Bounds on the spin states of a dimer of σ-, π- and δ-bonded ions with 13 electrons

The cluster has eight orbitals and 13 electrons, with model parameters in eV:
- ion A: orbitals σ, π, π′ and δ at ε = 0; U = 1.5, J = 0.3
- ion B: orbitals σ, π, π′ and δ at ε = −2; U = 1.5, J = 0.3
Each atom has Σ εᵢnᵢ + U Σ nᵢ↑nᵢ↓, plus Kanamori's (U − 5J/2)nᵢnⱼ − 2J Sᵢ·Sⱼ + J(c†ᵢ↑c†ᵢ↓cⱼ↓cⱼ↑ + h.c.) for each pair of its orbitals. The hopping −t Σσ (c†ᵢσ cⱼσ + h.c.) has t = 2.8 for A(σ)–B(σ); t = 1.4 for A(π)–B(π) and A(π′)–B(π′); t = 0.35 for A(δ)–B(δ).

E(S) is this finite model's lowest energy with total spin S, measured from 15.8 eV, the rounded minimum without hopping. Which spin is lowest, and how much of the Hilbert space does a proof need?

Bounds are rounded outwards (lower ones down, upper ones up). Unless stated otherwise, differences and percentages come from the printed numbers.

Write n(s) for an atom with n electrons and spin s. The atomic multiplets used below are
- A: 5(3/2) at 7.8; 5(1/2) at 8.7 and 9.6; 6(1) at 12.6; 6(0) at 13.2 and 14.4; 7(1/2) at 18; 8(0) at 24
- B: 5(3/2) at −2.2; 5(1/2) at −1.3 and −0.4; 6(1) at 0.6; 6(0) at 1.2 and 2.4; 7(1/2) at 4; 8(0) at 8

Sort the states of spin S into classes by the multiplet on each atom. If a state's parts have lengths xₖ, then ⟨H⟩ ≥ Σ fₖxₖ² − 2Σ τₖₗxₖxₗ, where fₖ is class k's atomic energy and τₖₗ, for l < k, is the norm of the hopping between two classes. So this comparison matrix's lowest eigenvalue bounds E(S) from below. H also conserves the parity of the electron count in each of {A(σ), B(σ)}, {A(π), B(π)}, {A(π′), B(π′)} and {A(δ), B(δ)}, so each parity sector can have its own matrix, and E(S) is at least the least of their bounds. Numerically a lowest state lies in (even, even, odd, even) for S = 1/2 and (odd, odd, odd, even) for S = 3/2. There the matrix has 10 classes for S = 1/2 and four classes for S = 3/2.

class | A B | f | τ to earlier rows, S = 1/2 | τ to earlier rows, S = 3/2 | x² at the bound, S = 1/2 | true weight
1 | 5(3/2) 8(0) | 0 | no such state | – | – | –
2 | 6(1) 7(1/2) | 0.8 | – | 3.43 to 1 | 0.263 | 0.317
3 | 5(1/2) 8(0) | 0.9 | 2.91 to 2 | no such state | 0.136 | 0.181
4 | 6(0) 7(1/2) | 1.4 | 2.19 to 3 | no such state | 0.205 | 0.173
5 | 5(1/2) 8(0) | 1.8 | 2.23 to 2, 1.46 to 4 | no such state | 0.070 | 0.061
6 | 6(0) 7(1/2) | 2.6 | 1.21 to 5 | no such state | 0.030 | 0.018
7 | 7(1/2) 6(1) | 2.8 | 0.700 to 2, 3.26 to 4, 1.93 to 6 | 3.82 to 2 | 0.106 | 0.095
8 | 7(1/2) 6(0) | 3.4 | 3.26 to 2, 2.20 to 4, 1.27 to 6 | no such state | 0.131 | 0.111
9 | 7(1/2) 6(0) | 4.6 | 1.93 to 2, 1.27 to 4, 0.350 to 6 | no such state | 0.028 | 0.020
10 | 8(0) 5(3/2) | 6 | no such state | 3.43 to 7 | – | –
11 | 8(0) 5(1/2) | 6.9 | 2.91 to 7, 2.19 to 8 | no such state | 0.019 | 0.017
12 | 8(0) 5(1/2) | 7.8 | 2.23 to 7, 1.46 to 8, 1.21 to 9 | no such state | 0.012 | 0.007

With their entries unrounded, the matrices' lowest eigenvalues are at least −5.819 and −4.344. Next, keep all states below a cut in f. Alone they give an upper bound. Keeping their coupling to the rest, whose own block is replaced by floors from its comparison matrix, gives a lower bound. For S = 1/2 the cuts keep 40, 108 and 148 of 168 states. The last row is a verified diagonalization, and the others took 0.3 s in all.

method | E(1/2) | E(3/2)
classes by charge alone | ≥ −5.348 | ≥ −4.344
classes by multiplet | ≥ −7.051 | ≥ −4.344
classes by multiplet and parity | ≥ −5.819 | ≥ −4.344
cut at 1 eV | [−5.819, −2.120] | [−4.344, −3.052]
cut at 3 eV | [−4.949, −3.634] | [−4.158, −4.012]
cut at 6 eV | [−4.882, −4.641] | [−4.158, −4.012]
all states | [−4.8813, −4.8812] | [−4.1574, −4.1573]

For S = 1/2 the multiplet bound in the sector shown misses the last row's upper end by 0.9378 eV, or 19% of |E(1/2)|, which measures the gain from hopping. Making the true state's couplings between classes all negative accounts for 3% of the unrounded slack; that part is interference around loops of classes. Finer classes needn't help: for S = 1/2, splitting the charge classes by multiplet lowers the bound. The ground state is a doublet, and the quartet is 723.8 to 724.0 meV higher. Given its upper bound, the rows down to classes by charge alone already exclude the other spin shown.

With every hopping scaled, the bound by multiplet and parity and a numerical eigenvector give these brackets.

factor | E(1/2) | E(3/2) | width/|E(1/2)|
0.25 | [−0.365, −0.241] | [−0.635, −0.617] | 51%
0.5 | [−2.058, −1.682] | [−1.754, −1.688] | 22%
1.5 | [−9.735, −8.232] | [−7.102, −6.790] | 18%
2 | [−13.705, −11.643] | [−9.927, −9.489] | 18%